A particle in a wavy disc with the harmonics 4 and 5

A hard wall follows (0.6ρ cos t, ρ sin t), with ρ = 1 − 0.05 cos 4t + 0.05 cos 5t. Bound the lowest eigenvalue λ of the continuum −∇² inside.

Bounds, including those on the sums u and v, are rounded outwards (lower ones down, upper ones up). Percentages come from the printed bounds.

The area is 0.6015π, so Faber–Krahn gives λ ≥ 9.614. In polar coordinates, these two sums solve −∇²ψ = k²ψ exactly, for k = 3.29 and 3.38:

u = J₀(3.29r) + 0.03 J₁(3.29r) cos θ − 0.82 J₂(3.29r) cos 2θ + 0.3 J₃(3.29r) cos 3θ − 0.56 J₄(3.29r) cos 4θ + 2.3 J₅(3.29r) cos 5θ
v = J₀(3.38r) + 0.06 J₁(3.38r) cos θ − 0.79 J₂(3.38r) cos 2θ + 0.25 J₃(3.38r) cos 3θ − 0.5 J₄(3.38r) cos 4θ + 2 J₅(3.38r) cos 5θ

Along the part of the wall that symmetry doesn't repeat, with each term rounded to three decimals and left out if that gives zero:

t | r, θ | u on the wall | v on the wall
0° | 0.600, 0.0° | 0.239 + 0.017 − 0.285 + 0.037 − 0.018 + 0.015 = 0.005 | 0.208 + 0.034 − 0.284 + 0.033 − 0.018 + 0.015 = −0.012
15° | 0.627, 24.1° | 0.188 + 0.016 − 0.201 + 0.013 + 0.002 − 0.009 = 0.009 | 0.156 + 0.031 − 0.200 + 0.011 + 0.002 − 0.009 = −0.009
30° | 0.708, 43.9° | 0.040 + 0.012 − 0.013 − 0.037 + 0.032 − 0.025 = 0.009 | 0.006 + 0.023 − 0.013 − 0.033 + 0.032 − 0.025 = −0.010
45° | 0.837, 59.0° | −0.165 + 0.007 + 0.183 − 0.079 + 0.032 + 0.029 = 0.007 | −0.196 + 0.012 + 0.178 − 0.069 + 0.031 + 0.028 = −0.016
60° | 0.962, 70.9° | −0.311 + 0.003 + 0.312 − 0.085 − 0.020 + 0.123 = 0.022 | −0.333 + 0.005 + 0.299 − 0.074 − 0.020 + 0.120 = −0.003
75° | 1.001, 80.9° | −0.343 + 0.001 + 0.373 − 0.049 − 0.078 + 0.104 = 0.008 | −0.361 + 0.002 + 0.354 − 0.043 − 0.075 + 0.101 = −0.022
90° | 0.950, 90.0° | −0.300 + 0.398 − 0.084 = 0.014 | −0.323 + 0.382 − 0.081 = −0.022
105° | 0.907, 99.1° | −0.254 − 0.002 + 0.378 + 0.042 − 0.058 − 0.069 = 0.037 | −0.281 − 0.003 + 0.365 + 0.037 − 0.057 − 0.067 = −0.006
120° | 0.917, 109.1° | −0.265 − 0.003 + 0.313 + 0.079 − 0.018 − 0.101 = 0.005 | −0.291 − 0.006 + 0.302 + 0.069 − 0.017 − 0.098 = −0.041
135° | 0.895, 121.0° | −0.241 − 0.006 + 0.187 + 0.090 + 0.039 − 0.039 = 0.030 | −0.268 − 0.010 + 0.181 + 0.078 + 0.038 − 0.038 = −0.019
150° | 0.770, 136.1° | −0.065 − 0.011 − 0.014 + 0.045 + 0.043 + 0.037 = 0.035 | −0.099 − 0.020 − 0.014 + 0.039 + 0.042 + 0.036 = −0.016
165° | 0.611, 155.9° | 0.219 − 0.016 − 0.194 − 0.012 + 0.002 + 0.008 = 0.007 | 0.187 − 0.031 − 0.193 − 0.011 + 0.002 + 0.008 = −0.038
180° | 0.540, 180.0° | 0.354 − 0.017 − 0.246 − 0.029 − 0.012 − 0.009 = 0.041 | 0.325 − 0.035 − 0.247 − 0.026 − 0.012 − 0.009 = −0.004

A fine grid with a bound on the second derivative proves u ≥ 0.0025 and v ≤ −0.0026 on the whole wall. As v(0) = 1, a nodal domain of v lies inside, so λ ≤ 3.38² = 11.4244. If u were negative somewhere inside, that nodal domain would have the level 3.29², and so by Faber–Krahn an area of at least 0.5342π. For r ≤ 0.3, |Jₘ(x)| ≤ (x/2)ᵐ/m! gives u ≥ J₀(0.987) − 0.123 > 0. The remaining area 0.5115π is too small. So u is positive, and by Barta λ ≥ 3.29² = 10.8241. Linear programs for the coefficients, which must leave a margin for the gaps in the grid, give:

highest order | lower | upper | gap/upper | time
0 | 5.7 | 19.9 | 71% | 0.2 s
1 | 6.0 | 17.8 | 66% | 0.5 s
2 | 9.7 | 12.3 | 21% | 0.5 s
4 | 10.1 | 12.0 | 16% | 0.6 s
7 | 10.90 | 11.32 | 3.7% | 0.9 s
11 | 11.05 | 11.18 | 1.2% | 1.3 s
17 | 11.089 | 11.142 | 0.48% | 1.3 s

The best lower bound, 11.089, beats Faber–Krahn by 15%.